Mean-field theory and entanglement in the transverse-field Ising model on an open chain of six sites

Each site has a spin ½ with Pauli matrices X, Y, Z, and a string is a product of these. Is the lowest energy of a product of single-site states also a lower bound on the lowest eigenvalue E₀?
  (a) H = −Z₁Z₂ − 2Z₂Z₃ − Z₃Z₄ − 2Z₄Z₅ − Z₅Z₆ − X₁ − X₂ − 4X₃ − 4X₄ − X₅ − X₆
  (b) H = Z₁Z₂ + Z₂Z₃ + Z₃Z₄ + Z₄Z₅ + Z₅Z₆ − 2X₁ − X₂ − 2X₃ − 2X₄ − X₅ − 2X₆

Bounds are rounded outwards (lower ones down, upper ones up). Percentages come from the rounded numbers as printed.

(a) Such a product, with Bloch vectors (xᵢ, yᵢ, zᵢ), has the energy E = −z₁z₂ − 2z₂z₃ − z₃z₄ − 2z₄z₅ − z₅z₆ − x₁ − x₂ − 4x₃ − 4x₄ − x₅ − x₆. Each vector has length at most 1, so with one Lagrange multiplier for each site,
  L = (3/2)(x₁² + z₁²) + 2(x₂² + z₂²) + 5(x₃² + z₃²) + 5(x₄² + z₄²) + 2(x₅² + z₅²) + (3/2)(x₆² + z₆²) ≤ 17,
and completing the squares gives
  2E + L + 131/15 = (1/2)(2x₂ − 1)² + (1/2)(2x₅ − 1)² + (1/6)(3x₁ − 2)² + (1/6)(3x₆ − 2)² + (1/6)(3z₁ − 2z₂)² + (1/3)(2z₂ − 3z₃)² + (1/2)(2z₃ − z₄)² + (1/6)(−2z₅ + 3z₆)² + (1/3)(−3z₄ + 2z₅)² + (3/2)z₄² + (1/5)(5x₃ − 4)² + (1/5)(5x₄ − 4)².
So every product of single-site states, and every mixture of them, has E ≥ −(17 + 131/15)/2 = −193/15 ≥ −12.8667.

Now allow entanglement, and take these blocks side by side (unnormalized, with Z = 1 on ↑):
  5|↑↑↑⟩ + 3|↑↑↓⟩ + 2|↑↓↑⟩ + 3|↑↓↓⟩ + 3|↓↑↑⟩ + 2|↓↑↓⟩ + 3|↓↓↑⟩ + 5|↓↓↓⟩ on sites 1, 2 and 3, with ⟨X₁⟩ = ⟨X₃⟩ = 42/47, ⟨X₂⟩ = 38/47, ⟨Z₃⟩ = 0, ⟨Z₁Z₂⟩ = ⟨Z₂Z₃⟩ = 21/47
  5|↑↑↑⟩ + 3|↑↑↓⟩ + 2|↑↓↑⟩ + 3|↑↓↓⟩ + 3|↓↑↑⟩ + 2|↓↑↓⟩ + 3|↓↓↑⟩ + 5|↓↓↓⟩ on sites 4, 5 and 6, with ⟨X₄⟩ = ⟨X₆⟩ = 42/47, ⟨Z₄⟩ = 0, ⟨X₅⟩ = 38/47, ⟨Z₄Z₅⟩ = ⟨Z₅Z₆⟩ = 21/47
A term's mean is the product of its parts' means in the blocks. This gives ⟨H⟩ = −21/47 − 2·(21/47) − 2·(21/47) − 21/47 − 42/47 − 38/47 − 4·(42/47) − 4·(42/47) − 38/47 − 42/47 = −622/47 ≤ −13.2340. That is 2.9% deeper than the bound on products. So mean-field theory gives no lower bound, and every ground state is entangled.

On any set of mutually anticommuting strings P, Σ⟨P⟩² ≤ 1, because the operator Σ⟨P⟩P has the mean Σ⟨P⟩² and squares to that same number. These inequalities can be added with weights. The weighted sets
  1 × {Z₁Z₂, X₁}
  1 × {Z₁Z₂, X₂}
  3 × {Z₂Z₃, X₃}
  1 × {Z₃Z₄, X₃}
  1 × {Z₃Z₄, X₄}
  3 × {Z₄Z₅, X₄}
  1 × {Z₅Z₆, X₅}
  1 × {Z₅Z₆, X₆}
add up to 2⟨Z₁Z₂⟩² + 3⟨Z₂Z₃⟩² + 2⟨Z₃Z₄⟩² + 3⟨Z₄Z₅⟩² + 2⟨Z₅Z₆⟩² + ⟨X₁⟩² + ⟨X₂⟩² + 4⟨X₃⟩² + 4⟨X₄⟩² + ⟨X₅⟩² + ⟨X₆⟩² ≤ 12. By Cauchy–Schwarz, with each squared coupling divided by its coefficient in that sum,
  ⟨H⟩² ≤ 12·(1/2 + 4/3 + 1/2 + 4/3 + 1/2 + 1 + 1 + 16/4 + 16/4 + 1 + 1) = 194,
so all states have ⟨H⟩ ≥ −√194 ≥ −13.9284.

Hence −13.9284 ≤ E₀ ≤ −13.2340, a gap of 5.2% of the trial energy's depth below the spectrum's mean (at 0). Numerically (uncertified) E₀ ≈ −13.3456, so the lower bound has 84% of the slack.

(b) Here E = z₁z₂ + z₂z₃ + z₃z₄ + z₄z₅ + z₅z₆ − 2x₁ − x₂ − 2x₃ − 2x₄ − x₅ − 2x₆. With
  L = (5/2)(x₁² + z₁²) + (3/2)(x₂² + z₂²) + (5/2)(x₃² + z₃²) + (5/2)(x₄² + z₄²) + (3/2)(x₅² + z₅²) + (5/2)(x₆² + z₆²) ≤ 13,
we have
  2E + L + 116/15 = (1/6)(3x₂ − 2)² + (1/6)(3x₅ − 2)² + (1/10)(5x₁ − 4)² + (1/10)(5x₃ − 4)² + (1/10)(5x₄ − 4)² + (1/10)(5x₆ − 4)² + (1/10)(5z₁ + 2z₂)² + (1/10)(2z₅ + 5z₆)² + (1/110)(11z₂ + 10z₃)² + (1/110)(10z₄ + 11z₅)² + (1/770)(35z₃ + 22z₄)² + (741/770)z₄².
So every product of single-site states has E ≥ −(13 + 116/15)/2 = −311/30 ≥ −10.3667.

Now allow entanglement, and take these blocks side by side:
  2|↑↑↑⟩ + 3|↑↑↓⟩ + 4|↑↓↑⟩ + 3|↑↓↓⟩ + 3|↓↑↑⟩ + 4|↓↑↓⟩ + 3|↓↓↑⟩ + 2|↓↓↓⟩ on sites 1, 2 and 3, with ⟨X₁⟩ = ⟨X₃⟩ = 18/19, ⟨X₂⟩ = 17/19, ⟨Z₃⟩ = 0, ⟨Z₁Z₂⟩ = ⟨Z₂Z₃⟩ = −6/19
  2|↑↑↑⟩ + 3|↑↑↓⟩ + 4|↑↓↑⟩ + 3|↑↓↓⟩ + 3|↓↑↑⟩ + 4|↓↑↓⟩ + 3|↓↓↑⟩ + 2|↓↓↓⟩ on sites 4, 5 and 6, with ⟨X₄⟩ = ⟨X₆⟩ = 18/19, ⟨Z₄⟩ = 0, ⟨X₅⟩ = 17/19, ⟨Z₄Z₅⟩ = ⟨Z₅Z₆⟩ = −6/19
This gives ⟨H⟩ = −6/19 − 6/19 − 6/19 − 6/19 − 2·(18/19) − 17/19 − 2·(18/19) − 2·(18/19) − 17/19 − 2·(18/19) = −202/19 ≤ −10.6315. That is 2.6% deeper than the bound on products, so the ground state is entangled.

The weighted sets
  2 × {Z₁Z₂, X₁}
  1 × {Z₂Z₃, X₂}
  1 × {Z₂Z₃, X₃}
  1 × {Z₃Z₄, X₃}
  1 × {Z₃Z₄, X₄}
  1 × {Z₄Z₅, X₄}
  1 × {Z₄Z₅, X₅}
  2 × {Z₅Z₆, X₆}
add up to 2⟨Z₁Z₂⟩² + 2⟨Z₂Z₃⟩² + 2⟨Z₃Z₄⟩² + 2⟨Z₄Z₅⟩² + 2⟨Z₅Z₆⟩² + 2⟨X₁⟩² + ⟨X₂⟩² + 2⟨X₃⟩² + 2⟨X₄⟩² + ⟨X₅⟩² + 2⟨X₆⟩² ≤ 10. By Cauchy–Schwarz,
  ⟨H⟩² ≤ 10·(1/2 + 1/2 + 1/2 + 1/2 + 1/2 + 4/2 + 1 + 4/2 + 4/2 + 1 + 4/2) = 125,
so all states have ⟨H⟩ ≥ −5√5 ≥ −11.1804.

Hence −11.1804 ≤ E₀ ≤ −10.6315, a gap of 5.2% of the trial energy's depth below the spectrum's mean (at 0). Numerically E₀ ≈ −10.7982, so the lower bound has 70% of the slack.